Two-sided bounds on the detachment energies of BeBr⁻

BeBr⁻ has a bond of 2.18 Å, with z pointing from Be to Br. Ĥ is the Coulomb Hamiltonian of 10 electrons (30 more are frozen) in 8 orbitals: 8σ² 9σ² 4π⁴ 10σ² of Hartree–Fock (RHF) in aug-cc-pVDZ, and the span of their 3 most occupied MP2 natural virtuals. Its rounded integrals define a finite-basis problem, not the continuum one. Energies are in eV, with totals counted from E(RHF) = −2587.065 Eh. The Fock levels are 8σ −21.94 (89% on Br), 9σ −8.26 (83% on Br), 4π −6.55 (96% on Br), 10σ −1.45 (95% on Be), 5π 10.00 (96% on Be) and 11σ 15.77. Percentages are uncertified weights of orbitals on atoms and, below, of vectors in excitations i → a of the RHF determinant (only the largest are listed).

ψ is the lowest of 328 ¹A₁ states (in C₂v). Bound the vertical detachment energies I₁ ≤ I₂ ≤ …, counted within each symmetry, to ²A₁ and ²B₂ states of BeBr in the same orbitals, with trial spaces of up to n + 1 holes and n particles (1h, 2h1p, …) and sharp floors under higher levels. Bounds are rounded outwards. Widths are taken from the printed bounds; other table entries, intermediate steps and diagnostics use unrounded values.

As exceptions, the intervals for I + ε and comparisons between bounds come from the printed numbers. In the tables, the Ritz value θ₁ is an upper bound, and so is rounded up.

A converged Temple bound fixes ψ's energy at −0.8899. Counted from there, Ritz values θ_j are upper bounds on I_j. Let W be the Gram matrix of their residuals, with W₁₁ = σ₁². Let β_m be level m + 1, rounded down after an untimed diagonalization and proved by a Cholesky factorization, so that I_(m+1) ≥ β_m. If θ_m < β_m, the eigenvalues of the m×m matrix θ_j δ_jk − W_jk/√((β_m − θ_j)(β_m − θ_k)) are lower bounds on I₁ to I_m (Lehmann; Temple for m = 1).

²A₁ has 616 states, beginning with 96% 10σ hole, 85% 9σ hole, 97% 4π 10σ → 5π and 88% 4π 10σ → 5π, and β₁ = 7.73, β₂ = 9.22 and β₃ = 9.80. The bare 10σ hole has θ = 1.450 + 0.890, and 17% of its variance is from 2h1p terms; its largest part is 33% 9σ 4π 10σ → 5π 11σ. At 3h2p, θ₁ = 1.347, θ₂ = 7.796, W₁₁ = 1.276, W₂₂ = 2.665 and |W₁₂| = 0.008633. Temple gives I₁ ≥ 1.347 − 1.276/(7.73 − 1.347) ≈ 1.14. For m = 2 the diagonal is 1.347 − 1.276/7.873 = 1.18 and 7.796 − 2.665/1.424 = 5.92, and the coupling 0.008633/√(7.873×1.424) = 0.00258, so I₁ ≥ 1.18 and I₂ ≥ 5.92.
space | size | ms | θ₁ | σ₁ | I₁ ≥ (m = 1) | I₁ ≥ (m = 2) | I₁ ≥ (m = 3) | I₂ without β₁
1h | 3 | 2 | 2.35 | 5.44 | −3.16 | −441 | – | [−1.96, 9.16]
2h1p | 26 | 1 | 2.08 | 5.02 | −2.39 | −5.71 | – | [−1.23, 8.26]
3h2p | 129 | 2 | 1.35 | 1.13 | 1.14 | 1.18 | −55.51 | [5.92, 7.80]
4h3p | 334 | 8 | 1.339 | 0.909 | 1.208 | 1.232 | 1.240 | [7.52, 7.74]
5h4p | 528 | 22 | 1.3247 | 0.137 | 1.3217 | 1.3223 | 1.3224 | [7.721, 7.732]
6h5p | 602 | 34 | 1.3246 | 0.0447 | 1.3241 | 1.3242 | 1.3242 | [7.7306, 7.7314]
At 4h3p, m = 3 is 1.3 times as tight as Temple. At 3h2p, m = 3 is 270 times looser than Temple.

²B₂ has 588 states, beginning with 91% 4π hole, 89% 10σ² → 5π, 87% 9σ 10σ → 5π and 92% 9σ 10σ → 5π, and β₁ = 7.39, β₂ = 11.94 and β₃ = 12.93. The bare 4π hole has θ = 6.549 + 0.890, and 32% of its variance is from 2h1p terms; its largest part is 22% 9σ 4π² → 5π 11σ. At 3h2p, Temple gives I₁ ≥ 6.204 − 1.651²/(7.39 − 6.204) ≈ 3.90.
space | size | ms | θ₁ | σ₁ | I₁ ≥ (m = 1) | I₁ ≥ (m = 2) | I₁ ≥ (m = 3)
1h | 1 | 1 | 7.44 | 5.73 | – | – | –
2h1p | 20 | 2 | 6.85 | 4.30 | −27.29 | 1.26 | −286
3h2p | 117 | 2 | 6.21 | 1.65 | 3.90 | 3.96 | −1.93
4h3p | 320 | 9 | 6.160 | 0.795 | 5.646 | 6.048 | 6.062
5h4p | 506 | 25 | 6.1468 | 0.189 | 6.1180 | 6.1404 | 6.1413
6h5p | 578 | 34 | 6.1463 | 0.0371 | 6.1451 | 6.1460 | 6.1460
At 2h1p, m = 2 is 6.1 times as tight as Temple. At 3h2p, m = 3 is 3.5 times looser than Temple.

The best bounds, including those from β, compare with Koopmans' theorem (ε is the Fock level, as rounded) as follows, for the distinct tabulated levels enclosed to within 2 eV:
state | largest part | I | width/I | Koopmans' −ε | I + ε
1 ²A₁ | 96% 10σ hole | [1.3242, 1.3246] | 0.030% | 1.45 | [−0.1258, −0.1254]
1 ²B₂ | 91% 4π hole | [6.1460, 6.1463] | 0.0049% | 6.55 | [−0.4040, −0.4037]
2 ²A₁ | 85% 9σ hole | [7.7306, 7.7314] | 0.010% | 8.26 | [−0.5294, −0.5286]